Weighted clusters for the SU(3) Heisenberg model on the martini lattice with centred triangles, J = (1, 1, 1)

SU(3) spins, each with three colours, sit on the infinite martini lattice with centred triangles. Its 2D cell has five sites (A1 to A3, B, C), and B(0,−1) is B shifted by (0,−1) cells. Each cell's nine bonds form three symmetry classes:
class 1, J₁ = 1: A1–A2, A1–A3, A2–A3 (making triangles)
class 2, J₂ = 1: A1–B(0,−1), A2–B, A3–B(−1,0) (making three-arm stars)
class 3, J₃ = 1: A1–C, A2–C, A3–C (spokes, making three-arm stars)
H = Σ J Pᵢⱼ counts each bond once. Pᵢⱼ swaps two sites' colours. Bound the ground-state energy per site, e.

Bounds are rounded outwards (lower ones down, upper ones up). Unless stated otherwise, gaps and percentages come from the printed numbers.

Let p₁, p₂, p₃ be the means of ⟨P⟩ over each class. Then e = 0.6 p₁ + 0.6 p₂ + 0.6 p₃. The contents of Young diagrams with at most three rows show 3p₂ ≥ −2 on a three-arm star (B, A2, A1(0,1), A3(1,0)) and 3p₁ + 3p₃ ≥ −2 on a tetrahedron (A1, A2, A3, C). Multiplying by 0.2 and 0.2 and summing gives e ≥ −0.8000.

Any state bounds e from above. These repeat a unit along the given cell vectors, perhaps with commuting or disjoint gates on top, so that interval arithmetic can evaluate them on the infinite lattice.
optimized unit | repeated by | e ≤
ten unentangled spins | (1,0) (1,−2) | 0.1334
one 10-site cluster | (1,0) (1,−2) | −0.5213
one 9-site and one 6-site cluster joined by two 3-site and one 2-site gate | (1,1) (1,−2) | −0.5637

For Anderson's cluster bound, spread one cell's total couplings, 3 for p₁, 3 for p₂ and 3 for p₃, over the matching terms in a cluster, to make an operator W. Averaged over its symmetry copies, ⟨W⟩ = 5e in the ground state, so e ≥ λ/5 for its lowest eigenvalue λ. The weights can be tuned, and other terms added with weights that cancel over equivalent places, since neither changes that average. These are four of 25 clusters tried with tuned weights, each the best trade-off of bound and simplicity in its size range, except III, picked as a weaker contrast:
I, C with its three neighbours and three further sites: C, A1, A2, A3, B, B(−1,0), B(0,−1)
II, A1 with its four neighbours and four further sites: A1, C, B(0,−1), A2, A3, A2(0,−1), A3(1,−1), B, B(−1,0)
III, a triangle with two of its three neighbours and four further sites: A1, A3, C, B(−1,0), B(0,−1), A2(−1,0), A2(0,−1), C(−1,0), C(0,−1)
IV, A1 with its four neighbours and six further sites: A1, C, B(0,−1), A2, A3, A2(0,−1), A3(1,−1), B, B(−1,0), C(0,−1), C(1,−1)

The table has certified lower bounds on e, with the number of free weights in brackets. The gap is from a row's best bound to the best trial state's energy, relative to 1.1637, that state's depth below the infinite-temperature energy 0.6.
cluster | sites | bonds by class | equal weights | tuned weights | added pair terms | added three-site terms | gap | seconds
I | 7 | 3+3+3 | −0.7192 | none free | none free | none free | 13% | 0.1
II | 9 | 3+5+3 | −0.7680 | −0.6908 (4) | −0.6825 (9) | −0.6799 (21) | 10% | 2
III | 9 | 1+4+4 | −1.4391 | −1.1568 (2) | −1.1557 (6) | −1.1538 (14) | 51% | 2
IV | 11 | 3+5+5 | −0.8431 | −0.6825 (5) | −0.6762 (14) | not run | 9.7% | 9
On IV, tuned weights close 57% of the gap from −0.8431 and added pair terms 2.3%. The 7 sites of I beat the 9 of III by 0.4346.

Number the sites of IV from 1 to 11. Each row's terms share its weight evenly.
for | terms | equal weight | mean in a ground state of that W | tuned weight
p₁ | 1–4, 1–5 | 2 | −0.840 | 2
p₁ | 4–5 | 1 | −0.574 | 1
p₂ | 1–3 | 0.6 | −0.048 | 1.1
p₂ | 3–6, 3–7 | 1.2 | −0.617 | 0.87
p₂ | 4–8, 5–9 | 1.2 | −0.411 | 1.03
p₃ | 1–2 | 0.6 | 0.469 | 1.09
p₃ | 2–4, 2–5 | 1.2 | 0.118 | 1.72
p₃ | 6–10, 7–11 | 1.2 | −0.935 | 0.19
Equal weights let p₃ be −0.935 on 6–10 but 0.469 on the equivalent 1–2. Tuning gives these two terms the weights 0.095 and 1.1, and both means become −0.578 in a mixture of the tuned W's lowest states. For the Young diagrams [4,4,3], [5,3,3], [5,4,2], [6,3,2], [7,2,2], W's lowest levels are −3.4123, −3.4118, −3.4060, −3.3091, −3.0880, and no other sector goes below the least of them. With these rounded weights, interval Cholesky factorization proves W ≥ −3.4123, so e ≥ −0.6825.

That optimum still tells apart operators that the lattice makes equivalent. Added terms equalize the sets (a), (b) and (c) in turn, each the best of up to four tried, using four of the nine further free weights.
set | added terms | mean just before its turn | weight
(a) | P on 3–8, 3–9 | 0.204 | 0.064
(a) | P on 8–9 | −0.243 | −0.064
(b) | P on 1–8, 1–9 | 0.513 | 0.026
(b) | P on 3–4, 3–5 | 0.468 | −0.092
(b) | P on 4–9, 5–8 | 0.568 | 0.066
(c) | P on 1–6, 1–7 | 0.068 | −0.033
(c) | P on 6–7 | 0.334 | 0.033
The eight earlier weights are now 1.974, 1.026, 1.039, 0.783, 1.178, 0.983, 1.851, 0.166. With this rounding, W ≥ −3.3890, so e ≥ −0.6778, a gain of 0.0047. With unrounded weights, the three steps bring 57%, 24% and 19% of the gain. The table's −0.6762 comes from a separate certificate, with all 14 free weights tuned to seven decimals.

The best lower bound is the table's entry for IV with added pair terms, whose certificate isn't printed. So −0.6762 ≤ e ≤ −0.5637, which is 0.6971 to 0.8096 below the unentangled state's 0.1334. Diagonalizing 10 sites with periods (1,0) (1,−2) gives an uncertified −0.6277.
uncertified mean | optimum of cluster IV | best trial state | difference × coefficient in e
p₁ | 0.0216 | −0.0063 | −0.0167
p₂ | −0.5689 | −0.3740 | 0.1169
p₃ | −0.5796 | −0.5593 | 0.0122
The last column adds up to 0.1124, which differs from cluster IV's gap of 0.1125 owing to rounding.

Retuning cluster II, without added terms, at other values of J₂ gives these bounds, beside its uncertified means:
J₂ | e ≥ | p₁ | p₂ | p₃
0.25 | −0.4530 | 0.01 | −0.41 | −0.66
0.5 | −0.5233 | 0.03 | −0.50 | −0.65
0.75 | −0.6037 | 0.04 | −0.56 | −0.63
1.25 | −0.7818 | 0.05 | −0.62 | −0.59
1.5 | −0.8751 | 0.05 | −0.63 | −0.57
2 | −1.0656 | 0.05 | −0.64 | −0.55
Used as a trial state at another J₂, the original ground state has energy e + (0.6 p₂)(J₂ − 1), which can't be below that row's bound. Since e ≤ −0.5637, J₂ = 2 gives p₂ ≥ (−1.0656 + 0.5637)/0.6 ≥ −0.837 and J₂ = 0.25 gives p₂ ≤ (−0.4530 + 0.5637)/(−0.45) ≤ −0.246.